22 particles with the inverse-cube repulsion 1/r³ in a periodic 2D cell

22 identical classical particles lie in a periodic cell of area 22, which is a 60° rhombus. They and their images interact by v(r) = 1/r³. Enclose e₀, the least value of the energy per particle e.

Bounds, including those on the frustration, are rounded outwards (lower ones down, upper ones up). Gaps come from the printed bounds.

The edges are 5.04, 5.04, and the wave exp(2πik·x) with indices (n₁ n₂) has k² = q/19.053, where q = n₁² + n₂² − n₁n₂. Take Ewald's split v = s + w with s = ∫ exp(−τr²) τ^(1/2) dτ/Γ(3/2) over τ > π, and let a hat denote the Fourier transform. Then e = b + ½ Σ s(r) + ½ Σ m ŵ(k). The first sum is over a particle's partners and images, averaged over particles, and the second over k ≠ 0, with m = |Σ exp(2πik·x)|²/484. The constant is b = [ŵ(0) − w(0)]/2 = 4.18879. Both sums are nonnegative, so e₀ ≥ 4.188.

A Bravais lattice fits if its reciprocal basis has integer indices with determinant ±22. The best found are:
basis | q | first three r (partners) | ½ Σ s | ½ Σ m ŵ | e, at most
(5 3) (1 5) | 19, 21 | 0.999 (2), 1.05 (2), 1.212 (2) | 0.17894 | 0.11481 | 4.4826
(1 4) (6 2) | 13, 28 | 0.826 (2), 1.212 (2), 1.431 (2) | 0.4292 | 0.2335 | 4.852
(4 2) (1 6) | 12, 31 | 0.794 (2), 1.276 (2), 1.394 (2) | 0.5435 | 0.2835 | 5.016
(1 3) (8 2) | 7, 52 | 0.606 (2), 1.212 (2), 1.652 (2) | 2.309 | 0.894 | 7.40
The best of 304 numerical descents is lower by 0.0017. A particle's nearest partners average 0.27 at 0.95–0.96, 1 at 0.99–1.01, 1.36 at 1.02–1.04, 0.18 at 1.05, 1.18 at 1.08–1.09 and 0.91 at 1.10–1.12, and its verified energy gives e₀ ≤ 4.4809.

Following Delsarte and Yudin, move a function g(x) = Σ g_k cos(2πk·x)/22 from the first sum to the second. Both stay nonnegative if g lies below s summed over images and g_k ≥ −ŵ(k), and the bound rises by [g₀ − g(0)]/2. Linear programs find g, and Taylor bounds on boxes prove the inequality. Gaps are relative to the 0.292 between b and the upper bound. Unused waves have g_k = 0, so their ½ Σ m ŵ is dropped, which is listed for the best trial on the same scale. The relaxed (dual) optimum can give an unused wave an impossible m ≤ −0.002, and the first with k² < 5.5 is named.
q up to | waves | lower bound | gap | dropped | violated | seconds
4 | 18 | 4.216 | 91% | 39% | m(3 2) = −0.28 | 0.06
12 | 42 | 4.309 | 59% | 39% | m(4 3) = −0.18 | 0.1
21 | 84 | 4.4036 | 26% | 2.4% | m(6 5) = −0.15 | 0.1
39 | 150 | 4.4496 | 11% | under 0.1% | m(7 6) = −0.057 | 0.1
64 | 240 | 4.4522 | 9.8% | under 0.1% | m(9 7) = −0.0027 | 0.2
93 | 348 | 4.4525 | 9.7% | under 0.1% | m(11 9) = −0.025 | 0.2
So 4.4525 ≤ e₀ ≤ 4.4809.

Some waves of the best certificate, with m averaged over those related by symmetry (uncertified; 0 means zero within the solvers' tolerance):
indices | number | q | k | ŵ | ŵ + g_k | m, relaxed | m, trial
(1 1) | 6 | 1 | 0.229 | 5.54 | 6.33 | 0 | 2×10⁻⁶
(2 1) | 6 | 3 | 0.397 | 2.65 | 3.11 | 0 | 7×10⁻⁶
(2 2) | 6 | 4 | 0.458 | 1.96 | 2.31 | 0 | 3×10⁻⁵
(3 2) | 12 | 7 | 0.606 | 0.883 | 0.988 | 0 | 0.0001
(3 3) | 6 | 9 | 0.687 | 0.545 | 0.563 | 0 | 4×10⁻⁵
(4 2) | 6 | 12 | 0.794 | 0.275 | 0.230 | 0 | 2×10⁻⁵
(4 3) | 12 | 13 | 0.826 | 0.221 | 0.166 | 0 | 0.0024
(4 4) | 6 | 16 | 0.916 | 0.116 | 0.0405 | 0 | 2×10⁻⁵
(5 3) | 12 | 19 | 0.999 | 0.0625 | 0 | 0.0039 | 0.090
(5 4) | 12 | 21 | 1.050 | 0.0417 | 0 | 0.35 | 0.28
(5 5) | 6 | 25 | 1.145 | 0.0188 | 0 | 0.25 | 0.0088
(6 3) | 6 | 27 | 1.190 | 0.0127 | 0 | 0.054 | 0.00041
(6 4) | 12 | 28 | 1.212 | 0.0105 | 0 | 0.0028 | 0.089
(6 5) | 12 | 31 | 1.276 | 0.00589 | 0.0019 | 0 | 0.0084
(7 6) | 12 | 43 | 1.502 | 0.000620 | 0.015 | 0 | 0.031
Over all waves, and from unrounded values, the trial's ½ Σ (ŵ + g_k) m is 40% of the gap, with 10% from (7 6), and its pairs' s − g is the rest.

The infinite triangular crystal has e = 4.4464. This cell provably frustrates it, by between 0.0061 and 0.035 per particle.